A two-dimensional donor with Rashba and Dresselhaus couplings, in an in-plane Zeeman field

In effective atomic units, H = ½p² + σ_xp_y − 2σ_yp_x − σ_x − 1/r, with Pauli matrices σ. The Rashba and Dresselhaus constants are 1.5 and −0.5, with x along [110]. Enclose E, the second level with even parity under x → −x combined with σ_x, in the 2D continuum.

Bounds are rounded outwards (lower ones down, upper ones up). Gaps and percentages come from the printed numbers.

Without the attraction, H₀ has the lowest band ½p² − √((p_y − 1)² + (2p_x)²). At its minimum the spin makes an angle with the field whose cosine is 1/3, and the energy is E₀ = −2²/2 − 1²/6 = −13/6. Below, a label (m, spin) stands for its normalized projection on the mirror sector, so that m = 0 with ↑ has the spinor (|↑⟩ + |↓⟩)/√2.

Giving 0.125p² to the attraction puts its second level in this sector, n = 3/2, at −(2/9)/0.25. Then the band of H₀ − 0.125p² starts at −2²/1.5 − 0.75·1²/6 = −67/24. Together, E ≥ −3.6806.

To prove E ≥ ε, show that H − ε has at most one negative eigenvalue. For a share t of the kinetic energy, write H − ε = [t(p² + λ²)/2 − 1/r] + W. The bracket is diagonal in the Sturmians, which are Coulomb functions with the common exponent λ and ⟨1/r⟩ = 1. Its entries are tλn − 1, with n = radial nodes + |m| + ½, so only the first few are negative. If W ≥ 0, then W ≥ WP(PWP)⁻¹PW for any projector P (Aronszajn), and with P on a few Sturmians that leaves a finite matrix.

Now P takes all Sturmians with n ≤ N. The upper bound is Rayleigh–Ritz's in the same shells, with its own λ, and both are checked in interval arithmetic.
N | functions | λ | t | lower | upper | gap/binding | seconds, given λ
3/2 | 4 | 2.5 | 0.2 | −3.26 | −1.2 | 5.4 | 0.009
5/2 | 9 | 2.5 | 0.15 | −2.97 | −2.12 | 2.2 | 0.01
9/2 | 25 | 2 | 0.126 | −2.69 | −2.42 | 0.71 | 0.01
13/2 | 49 | 2 | 0.104 | −2.595 | −2.511 | 0.22 | 0.02
19/2 | 100 | 2 | 0.095 | −2.5536 | −2.5424 | 0.029 | 0.02
27/2 | 196 | 2 | 0.094 | −2.54755 | −2.54695 | 0.0016 | 0.05
39/2 | 400 | 2 | 0.094 | −2.5472398 | −2.5472344 | 1.4e-5 | 0.2
49/2 | 625 | 2 | 0.094 | −2.547237362 | −2.547237264 | 2.6e-7 | 0.5
The binding energy obeys 0.380570597 ≤ E₀ − E ≤ 0.380570696, and relative gaps use its lower end. The earlier lower bound falls short of the best upper one by 298% (shared kinetic energy).

Keeping only the lowest angular momenta, at N = 27/2 and the same λ, with t searched afresh:
max abs(m) | its weight in ψ at N = 49/2 (uncertified) | lower | upper
0 | 0.1058 | −3.9 | −1.2
1 | 0.2614 | −3.30 | −2.11
2 | 0.2750 | −2.90 | −2.28
3 | 0.1161 | −2.78 | −2.41
4 | 0.1373 | −2.68 | −2.473

The best Ritz function's moments (uncertified) are ⟨1/r⟩ ≈ 0.762, ⟨r⟩ ≈ 1.78, ⟨σ_xp_y⟩ ≈ −0.390, ⟨σ_yp_x⟩ ≈ 1.55 and ⟨σ_x⟩ ≈ 0.425.

Other levels, bounded the same way:
sector | level | lower | upper | level − E ≥ | ≤
odd mirror parity | 1 | −3.93083 | −3.93082 | −1.38360 | −1.38358
even mirror parity | 1 | −4.74929 | −4.74928 | −2.20206 | −2.20204

Varying a factor on the coupling:
factor | E₀ | binding at least | at most
0.3 | −1.045 | 0.25117 | 0.25118
0.7 | −1.320 | 0.41719 | 0.41720
1 | −13/6 | 0.38057 | 0.38058
1.4 | −4.005 | 0.3222 | 0.3241
So the binding energy isn't monotonic in it.